Which of these lower bounds are real? 11 electrons in 7 orbitals of ClO at 1.80 Å

ClO, with its nuclei 1.80 Å apart along z. We keep 11 electrons in 7 localized ROHF/cc-pVTZ orbitals of the doublet, and freeze the other 14. Filled in the mean field: 1 = s(O), 2 = σ(Cl–O), 3 = px(O), 4 = py(Cl), 5 = px(Cl). Half filled: 6 = py(O). Empty: 7 = σ*(Cl–O).
H = Σ h_pq E_pq + ½ Σ (pq|rs) (E_pq E_rs − δ_qr E_ps), where E_pq = a†_p↑ a_q↑ + a†_p↓ a_q↓. It is defined by these rounded integrals, in millihartree, with h_pq = h_qp and (pq|rs) = (qp|rs) = (rs|pq). Any others are small, and are set to zero.
h11 = −6148, h22 = −5639, h33 = −5647, h44 = −4110, h55 = −4035, h66 = −5646, h77 = −4903, h12 = −410, h17 = 179, h27 = 695, h35 = −53, h46 = −327
(11|11) = 834, (11|22) = 542, (11|33) = 763, (11|44) = 267, (11|55) = 251, (11|66) = 764, (11|77) = 519, (22|22) = 643, (22|33) = 559, (22|44) = 402, (22|55) = 393, (22|66) = 559, (22|77) = 558, (33|33) = 794, (33|44) = 281, (33|55) = 269, (33|66) = 716, (33|77) = 518, (44|44) = 518, (44|55) = 470, (44|66) = 295, (44|77) = 405, (55|55) = 538, (55|66) = 273, (55|77) = 401, (66|66) = 797, (66|77) = 522, (77|77) = 532
(12|12) = 56, (13|13) = 148, (14|14) = 4, (15|15) = 1, (16|16) = 147, (17|17) = 66, (23|23) = 31, (24|24) = 20, (25|25) = 16, (26|26) = 28, (27|27) = 176, (34|34) = 1, (35|35) = 2, (36|36) = 39, (37|37) = 23, (45|45) = 29, (46|46) = 25, (47|47) = 21, (56|56) = 1, (57|57) = 20, (67|67) = 24
(11|12) = −19, (11|17) = 51, (11|27) = −219, (11|35) = −6, (11|46) = 84, (22|12) = 64, (22|17) = −58, (22|27) = −79, (22|35) = 8, (22|46) = 35, (33|12) = 30, (33|17) = −6, (33|27) = −204, (33|35) = −3, (33|46) = 76, (44|12) = 16, (44|17) = −37, (44|27) = 88, (44|46) = −43, (55|12) = 14, (55|17) = −37, (55|27) = 98, (55|35) = −1, (55|46) = −38, (66|12) = 29, (66|17) = −6, (66|27) = −201, (66|35) = −3, (66|46) = 87, (77|12) = 34, (77|17) = −37, (77|27) = −61, (77|46) = 21
(12|17) = −58, (12|27) = −20, (12|35) = 4, (12|46) = 6, (13|15) = −4, (13|23) = 29, (13|25) = 9, (13|37) = −18, (13|57) = 3, (14|16) = 22, (14|24) = 1, (14|26) = 5, (14|47) = −2, (14|67) = −3, (15|25) = −2, (15|57) = −2, (16|24) = 14, (16|26) = 26, (16|47) = 1, (16|67) = −19, (17|27) = −5, (17|35) = −3, (17|46) = 3, (23|25) = 8, (23|37) = −24, (23|57) = 5, (24|26) = 10, (24|47) = 17, (24|67) = −9, (25|37) = −1, (25|57) = 17, (26|47) = −2, (26|67) = −24, (27|35) = 2, (27|46) = −51, (34|36) = 6, (35|46) = 1, (36|45) = 1, (36|56) = −1, (45|56) = −6

Several shortcuts offer a lower bound on the lowest doublet level without proving a gap. The aim is to refute each with a trial state, or else to prove it properly. The exact low levels and their states were computed first, by diagonalization. No proof relies on them, but they were used to pose the problem, and help to choose where to start and when to stop. A ket such as |22u22ud⟩ is the normalized, spin-adapted configuration with those occupations n1, n2, …, where u and d are single electrons that raise and lower the running spin by ½ (Condon–Shortley phases, creators in orbital order). Numbers are shown rounded, so 0.00 need not be exactly zero, and bounds are rounded outwards. Any number whose inputs aren't all shown comes from unrounded values, and a list of the lowest or largest may stop within a tie.

Setting up
E₁ ≤ E₂ ≤ … are the levels of H on the 112 doublet configurations of 11 electrons.
Measure energies from ⟨22222u0|H|22222u0⟩ = −32331. The mean field of |22222u0⟩, F_pq = h_pq + Σ_r n_r [(pq|rr) − ½(pr|rq)], has F11 = −1186.5, F22 = −782, F33 = −594.5, F44 = −523.5, F55 = −506.5, F66 = −273.5, F77 = 103, F12 = −257, F35 = −59.5 and F46 = −44.5, with the rest at most 1 in size.
The lowest diagonal energies:
  |22222u0⟩ at 0
  ⟨22u2220|H|22u2220⟩ = F66 − F33 + ½(66|66) − (33|66) + ½(36|36) = −273.5 + 594.5 + ½·797 − 716 + ½·39 = 23 (px(O) → py(O))
  ⟨22u22ud|H|22u22ud⟩ = F77 − F33 − (33|77) − ½(36|36) + 1.5(37|37) + (67|67) = 103 + 594.5 − 518 − ½·39 + 1.5·23 + 24 = 218.5 (px(O) → σ*)
  ⟨2222udu|H|2222udu⟩ = F77 − F55 − (55|77) + 1.5(56|56) + ½(57|57) = 103 + 506.5 − 401 + 1.5 + ½·20 = 220 (px(Cl) → σ*)
  |22u2d2u⟩ at 243.5

A trial state for E₁
Let ψ be the normalized lowest state in a trial space of selected configurations, with the mean μ (an upper bound), the residual r = (H − μ)ψ and the variance σ² = |r|². Select |22222u0⟩, |20222u2⟩ and |02222u2⟩. Their matrix's lower triangle:
  |22222u0⟩: 0
  |20222u2⟩: 176, 1065
  |02222u2⟩: 66, 56, 2001
Then μ = −29.89 and σ² = 10800. Here ψ = 0.99|22222u0⟩ − 0.16|20222u2⟩ − 0.03|02222u2⟩. The trial space holds the lowest configuration and the two that couple to it most. It was picked from eight simple trial spaces, favouring those for which the exact level shows that shortcuts fail. If the first level is E and the second is at least β > μ, then ⟨(H − E)(H − β)⟩ ≥ 0 gives Temple's bound E ≥ μ − σ²/(β − μ), whose last term is the loss.

The shortcuts (none of them proved, with Δ = H_ff − μ)
  (a) Temple's formula with the second Ritz value: β = 1088.6 gives −29.9 − 10800/1118.5 = −39.6
  (b) Temple's formula with the second diagonal energy: β = 23 gives −29.9 − 10830/52.9 = −234.6
  (c) Weinstein's μ − σ, as some level lies within σ of μ: −29.9 − √10830 = −134.0
  (d) Second order, μ − Σ r²/Δ, as if it overshot: −29.9 − (69²/1422 + 49²/960 + 27²/487 + …) = −41.0
  (e) The line through the lowest configuration's and ψ's variance and mean, at zero variance: −29.9·43200/(43200 − 10800) = −39.9

What could they have missed?
A configuration with coupling r that lies Δ higher should lower a state by the gain √(Δ²/4 + r²) − Δ/2. The gains for ψ add up to 11, as if its residual lay 10830/11 = 980 above μ, so any β much above 950 is suspect. But the residual can't warn of a state that ψ barely couples to. Each low configuration, less the gains from those above it:
  |22222u0⟩: 0 − 41 = −41, with 0.99 in ψ
  |22u2220⟩: 23 − 46 = −23, with r = 0
  |22u22ud⟩: 218.5 − 127.8 = 91, with r = 0
  |2222udu⟩: 220 − 100 = 120, with r = 0

To second order, E₁ ≈ −41. So try to prove E₁ > −234.6, which takes a lower bound on E₁.

A lower bound on E₁
The bootstrap bounds an operator from below by writing it, at fixed electron number and spin, as a constant plus spin-summed squares |O|² = O†O of combinations of aa, a†a† or a†a (the P, Q and G conditions). Its certificates are checked exactly but not printed. The bootstrap of H itself gives E₁ ≥ −47.9. Below, P†_pq creates a normalized singlet pair. In |22222u0⟩ the squares add up to 47.9, with 31 from densities, 7 from spin densities, 10 from hole pairs and the rest from electron pairs. That includes 27 from 282|E_27 − 0.4E_46 + 0.4E_12 − 0.3(n6 − 1) + 0.2E_72 + …|² and 7.9 from 213|P†_11 + 0.7P†_22 + 0.5P†_44 − 0.5P†_17 + 0.2P†_77 + …|².

Hence E₁ ≥ −47.9, which is above −134. So (b) and (c) are true.

To second order, E₁ ≈ −41.0. So try to prove E₁ < −39.6, which takes an upper bound on E₁.

Improving the trial state for E₁
Each addition cancels its share of σ², but brings new residuals.
Candidates to add:
  |22220u2⟩: r = 0.987·20 − 0.16·16 − 0.028 = 17.2, Δ = 755, gain 0.39, share 3%
  |22202u2⟩: r = 0.987·21 − 0.1573·20 − 0.028·4 = 17.47, Δ = 755, gain 0.40, share 3%
  |2u222ud⟩: r = 0.987·13.47 + 0.157·38 + 0.028·71 = 21.2, Δ = 631, gain 0.71, share 4%
  |2u222du⟩: r = −0.987·26.2 − 0.16·12 + 0.028·41 = −26.6, Δ = 487, gain 1.45, share 7%
  |2u2u22d⟩ (σ py(Cl) → py(O) σ*): r = −0.987·60 + 0.157·62.5 = −49.4, Δ = 960, gain 2.5, share 23%
  |2u2d22u⟩: r = −0.987·37 + 0.16·23 = −33, Δ = 803, gain 1.4, share 10%
  |u2222du⟩: r = −0.987·19.8 − 0.0277·82.7 + 0.157·14.1 = −19.62, Δ = 1054, gain 0.365, share 4%
  |ud222u2⟩ (s(O) σ → σ*²): r = 0.157·351 + 0.987·7.1 + 0.028·233 = 68.6, Δ = 1422, gain 3.3, share 43.5%
This step's goal is to bring the upper bound on E₁ below −39.7. Steps of fewer configurations were tried first, but the best of each size falls short of that. Add all but |22220u2⟩ and |u2222du⟩, the best six of these for μ. Then μ = −39.7 and σ² = 1570. Choosing by share gives μ = −39.4, σ² = 1860.

Hence E₁ ≤ −39.7, which is below −39.6. So (a) is false.

To second order, E₁ ≈ −42.0. So try to prove E₁ < −39.9, which takes an upper bound on E₁.

Improving the trial state for E₁
Candidates to add:
  |22220u2⟩: r = 16, Δ = 765, gain 0.33, share 16%
  |222u220⟩: r = 21.3, Δ = 406, gain 1.1, share 29%
  |22022u2⟩: r = 14.6, Δ = 735, gain 0.29, share 14%
Add |222u220⟩, the best one of these for μ. Then μ = −41.4 and σ² = 1670. Instead, |22220u2⟩ gives μ = −40.0, σ² = 1330; |22022u2⟩ gives μ = −40.0, σ² = 1370.

Hence E₁ ≤ −41.4, which is below −41. So (d) and (e) are false.

Result
So E₁ lies in [−47.9, −41.4], a window of 6.5.
  (a) −39.6: false, by at least 1.8
  (b) −234.6: true, with at least 186 to spare
  (c) −134.0: true, with at least 86 to spare
  (d) −41.0: false, by at least 0.4
  (e) −39.9: false, by at least 1.5
Diagonalization gives E₁ = −43.57 and E₂ = −32 (computed). So (b) reached a true bound from a false β.